H₈⁷⁺ as a square antiprism: a lower bound from the local energy, built term by term

An electron moves around these fixed nuclei, with positions (x, y, z) in bohr:
  1: charge 1 at (3.54, 0, 2.1)
  2: charge 1 at (0, 3.54, 2.1)
  3: charge 1 at (−3.54, 0, 2.1)
  4: charge 1 at (0, −3.54, 2.1)
  5: charge 1 at (2.5, 2.5, −2.1)
  6: charge 1 at (−2.5, 2.5, −2.1)
  7: charge 1 at (−2.5, −2.5, −2.1)
  8: charge 1 at (2.5, −2.5, −2.1)
E is the ground-state energy. In atomic units, without the constant repulsion between the nuclei, H = −∇²/2 + V, where V is the sum over the nuclei of −(charge)/(distance from the nucleus). Write Δ for ∇².
A variational calculation with many Gaussians gives E ≈ −1.8554 (computed). The task is to prove a lower bound without a basis set.

Terms that are alike share a coefficient, and are written as sums:
  Σ is over all the nuclei
  Σ_K is over the pairs (1, 2), (1, 4), (2, 3), (3, 4), (5, 6), (5, 8), (6, 7) and (7, 8), 5.0 apart
  Σ_L is over the pairs (1, 5), (1, 8), (2, 5), (2, 6), (3, 6), (3, 7), (4, 7) and (4, 8), 5.0 apart
  Σ_M is over the pairs (1, 3), (2, 4), (5, 7) and (6, 8), 7.1 apart
  Σ_T is over the triples (1, 2, 5), (1, 4, 8), (2, 3, 6), (3, 4, 7), (5, 6, 2), (5, 8, 1), (6, 7, 3) and (7, 8, 4)
  Σ_U is over the triples (1, 2, 3), (1, 4, 3), (2, 1, 4), (2, 3, 4), (5, 6, 7), (5, 8, 7), (6, 5, 8) and (6, 7, 8)
Inside a sum, a, b and d are the electron's distances from the first, second and third nucleus. So |∇a| = 1 and Δa = 2/a, and c = ∇a·∇b is the cosine of the angle between the directions to the two nuclei. Also r² = x² + y² + z².

The local energy of φ = exp(−S) is
  W = Hφ/φ = V + ΔS/2 − |∇S|²/2.
For any state ψ, integration by parts gives ⟨ψ|H − W|ψ⟩ = ∫|∇ψ − ψ∇φ/φ|²/2 ≥ 0, so E ≥ inf W (Barta's inequality). Here S must be finite inside the region. It may have cusps, but no kink across a surface, which would add a delta function to W. W is concave in the coefficients of S, so optimizing them is a convex problem with one constraint for each configuration, and only a few constraints are active. Adding a multiple of f to S changes W at the rate Δf/2 − ∇S·∇f. It can raise the best bound by at most its coefficient times the sum of these rates, weighted by the active constraints' Lagrange multipliers. Limits are for ε → 0⁺. Where W diverges, the constraint is that its leading coefficient is not negative, and the rates are those of that coefficient. The rates use the printed coefficients. Multipliers and optimized values are only computed. The multipliers add up to 1, apart from those where W diverges, and negligible ones are left out. “Proved” means that W ≥ the bound was verified for all configurations by interval arithmetic on boxes, with 1/r as a coordinate far away, and with each pole bounded through its coefficient. Proved bounds are rounded down, and the gaps and their percentages come from the bounds and E as printed.

Start with S = α Σ(a), a product of orbitals on all the nuclei. W's poles at the nuclei must not be negative, so α ≥ 1. But far away all the ∇a are parallel, so |∇S|² tends to at least 64, and the best bound is only −32. S needs each cusp only near its own nucleus.

Each new term comes from a scan of simple ones, with additive constants sized from the variational calculation. Every candidate in turn is added, with all the coefficients roughly optimized, and one is picked by how close its bound comes to the computed E, with a penalty for a long formula. The other candidates shown are sampled afterwards, favouring those that gain, but leaving out any that beat it or nearly tie. Pairs of the candidates shown are tried too, though some may be skipped. A pair is kept only if it looks clearly better than those tried that include the term picked and have no tiny coefficient. The search also tries dropping a term that it added earlier, or changing any additive constant in it. These tries are reported only when they are adopted.

Round 1. About 120 candidates are tried for a term βf, including these:
  f = Σ_U(ln(a + b + d)).
  f = Σ_M(1/(10 + ab)), Δf = Σ_M(−2a/(b(10 + ab)²) − 2b/(a(10 + ab)²) − 2c/(10 + ab)² + 2a²/(10 + ab)³ + 2b²/(10 + ab)³ + 4abc/(10 + ab)³).
  f = ln(Σ(exp(−0.5a))), for which, with m for the sum, ∇m = Σ((−0.5 exp(−0.5a))∇a), Δm = Σ((0.25 − 1/a) exp(−0.5a)) and Δf = Δm/m − |∇m|²/m².
  f = Σ_L(ab/(0.5 + a + b)), Δf = Σ_L(2a/(b(0.5 + a + b)) + 2b/(a(0.5 + a + b)) + 2c/(0.5 + a + b) − 2a(2 + c)/(0.5 + a + b)² − 2b(2 + c)/(0.5 + a + b)² + 4ab(1 + c)/(0.5 + a + b)³).
  f = z²/(3 + r²)², Δf = 2/(3 + r²)² − 28z²/(3 + r²)³ + 24r²z²/(3 + r²)⁴.
  f = Σ_L(ln(a + b)), Δf = Σ_L(2/(a(a + b)) + 2/(b(a + b)) − 2(1 + c)/(a + b)²).
  f = ln(Σ(1/(20 + a²))), for which, with m for the sum, ∇m = Σ((−2a/(20 + a²)²)∇a), Δm = Σ(8a²/(20 + a²)³ − 6/(20 + a²)²) and Δf = Δm/m − |∇m|²/m².
With all the coefficients optimized again:
  f | best β | bound
  Σ_U(ln(a + b + d)) | 5.8 | −8.95
  Σ_M(1/(10 + ab)) | −31 | −2.29
  ln(Σ(exp(−0.5a))) | −2.9 | −1.95
  Σ_L(ab/(0.5 + a + b)) | 0.85 | −2.40
  z²/(3 + r²)² | no gain (meaning under about 1% of what is left to gain)
  Σ_L(ln(a + b)) | 3.5 | −4.82
  ln(Σ(1/(20 + a²))) | no gain
Keep ln(Σ(exp(−0.5a))), so that S = α Σ(a) + β ln(Σ(exp(−0.5a))).
With β = −2.9 and α = −0.0009, E ≥ −1.957 is proved, which leaves a gap of 0.10 to the computed E.
At the optimum, the active constraints are:
  (1) (0, 0, 0), 4.1 from nuclei 1, 2, 3, 4, 5, 6, 7 and 8: multiplier 0.74
  (2) (2.8, 2.8, −2.5), 0.58 from nucleus 5: multiplier 0.26

Round 2. About 110 candidates are tried for a term γf, including these:
  f = ln(Σ(1/(20 + a²))).
  f = z²/√(3 + r²), Δf = −7z²/((3 + r²)√(3 + r²)) + 3r²z²/((3 + r²)²√(3 + r²)) + 2/√(3 + r²).
  f = Σ_U(abd/(a + b + d)²).
  f = Σ_M(1/(a² + b²)), Δf = Σ_M(−12/(a² + b²)² + 8a²/(a² + b²)³ + 8b²/(a² + b²)³ + 16abc/(a² + b²)³).
  f = √(10 + r²), Δf = 3/√(10 + r²) − r²/((10 + r²)√(10 + r²)).
  f = Σ_M((a − b)²/(a + b)²), Δf = Σ_M(4(a − b)/(a(a + b)²) − 4(a − b)/(b(a + b)²) + 4(1 − c)/(a + b)² − 4(a − b)²/(a(a + b)³) − 4(a − b)²/(b(a + b)³) + 12(1 + c)(a − b)²/(a + b)⁴).
With all the coefficients optimized again:
  f | rates at (1), (2) | weighted sum | best γ | bound
  ln(Σ(1/(20 + a²))) | −0.032, 0.11 | 0.0049 | 3.8 | −1.940
  z²/√(3 + r²) | 0.58, −0.48 | 0.30 | 0.031 | −1.949
  Σ_U(abd/(a + b + d)²) | 0.0030, −0.38 | −0.097 | −0.43 | −1.934
  Σ_M(1/(a² + b²)) | −0.014, 0.016 | −0.0062 | −8.2 | −1.920
  √(10 + r²) | 0.47, −0.87 | 0.12 | 0.78 | −1.890
  Σ_M((a − b)²/(a + b)²) | 0.17, −0.022 | 0.12 | 0.51 | −1.919
Keep √(10 + r²), so that S = α Σ(a) + β ln(Σ(exp(−0.5a))) + γ√(10 + r²).
With γ = 0.8, β = −3.4 and α = −0.144, E ≥ −1.892 is proved, which leaves a gap of 0.037.
At the optimum, the active constraints are:
  (1) (2.87, 2.87, −1.43), 0.85 from nucleus 5: multiplier 0.51
  (2) (2, 0, −0.2), 2.8 from nucleus 1: multiplier 0.49

Round 3. About 110 candidates are tried for a term δf, including these:
  f = ln(Σ(1/(3 + a))), for which, with m for the sum, ∇m = Σ((−1/(3 + a)²)∇a), Δm = Σ(2/(3 + a)³ − 2/(a(3 + a)²)) and Δf = Δm/m − |∇m|²/m².
  f = Σ_T(1/(a + b + d)).
  f = Σ_T(ln(a + b + d)).
  f = Σ_K(1/(a² + b²)), Δf = Σ_K(−12/(a² + b²)² + 8a²/(a² + b²)³ + 8b²/(a² + b²)³ + 16abc/(a² + b²)³).
The rates are left out, because not all their weighted sums are reliable.
With all the coefficients optimized again:
  f | best δ | bound
  ln(Σ(1/(3 + a))) | 2.6 | −1.881
  Σ_T(1/(a + b + d)) | no gain
  Σ_T(ln(a + b + d)) | 0.017 | −1.890
  Σ_K(1/(a² + b²)) | 0.37 | −1.888
Keep ln(Σ(1/(3 + a))), so that S = α Σ(a) + β ln(Σ(exp(−0.5a))) + γ√(10 + r²) + δ ln(Σ(1/(3 + a))).
With δ = 2.6, γ = 0.8, β = −3.85 and α = −0.1176, E ≥ −1.882 is proved, which leaves a gap of 0.027.
At the optimum, the active constraints are:
  (1) (2.3, 0, −0.3), 2.7 from nucleus 1: multiplier 0.7
  (2) (3.1, 3.1, −1.5), 1.0 from nucleus 5: multiplier 0.3
  (3) (2.5 + ε, 2.5, −2.1), on nucleus 5: εW → α − 0.357β − 0.0993δ − 1 (to three digits), multiplier 0.087

Round 4. About 100 candidates are tried for a term ηf, including these:
  f = Σ_K((a − b)⁴), Δf = Σ_K(8(a − b)³/a − 8(a − b)³/b + 24(1 − c)(a − b)²).
  f = ln(Σ(exp(−1.2a))), for which, with m for the sum, ∇m = Σ((−1.2 exp(−1.2a))∇a), Δm = Σ((1.44 − 2.4/a) exp(−1.2a)) and Δf = Δm/m − |∇m|²/m².
  f = ln(Σ(exp(−2a))), for which, with m for the sum, ∇m = Σ((−2 exp(−2a))∇a), Δm = Σ((4 − 4/a) exp(−2a)) and Δf = Δm/m − |∇m|²/m².
One more from the sample is left out, because its weighted sum of rates is unreliable.
With all the coefficients optimized again:
  f | rates at (1), (2), (3) | weighted sum | best η | bound
  Σ_K((a − b)⁴) | 110, −460, −1000 | −150 | −0.0000090 | −1.8796
  ln(Σ(exp(−1.2a))) | 0.27, 0.19, −1.2 | 0.14 | 0.043 | −1.8767
  ln(Σ(exp(−2a))) | 1.0, 0.26, −2.0 | 0.60 | 0.0083 | −1.8777
Keep ln(Σ(exp(−1.2a))), so that S = α Σ(a) + β ln(Σ(exp(−0.5a))) + γ√(10 + r²) + δ ln(Σ(1/(3 + a))) + η ln(Σ(exp(−1.2a))).
With η = 0.04, δ = 3, γ = 0.8, β = −4.104 and α = −0.121, E ≥ −1.878 is proved, which leaves a gap of 0.023.

So far, S = −0.121 Σ(a) − 4.104 ln(Σ(exp(−0.5a))) + 0.8√(10 + r²) + 3 ln(Σ(1/(3 + a))) + 0.04 ln(Σ(exp(−1.2a)))
gives E ≥ −1.878. The gap is 1.2% of the binding energy, −E.

The search went further. Those steps are left out, as each gained little or was not proved, but they did lead to a better bound. The best one proved is E ≥ −1.875, which leaves a gap of 0.020, and comes from
  S = −0.1333 Σ(a) − 4.14 ln(Σ(exp(−0.5a))) + 0.9√(10 + r²) + 3 ln(Σ(1/(3 + a))) + 0.04 ln(Σ(exp(−1.2a))) + 0.6 Σ_K(1/(a² + b²)).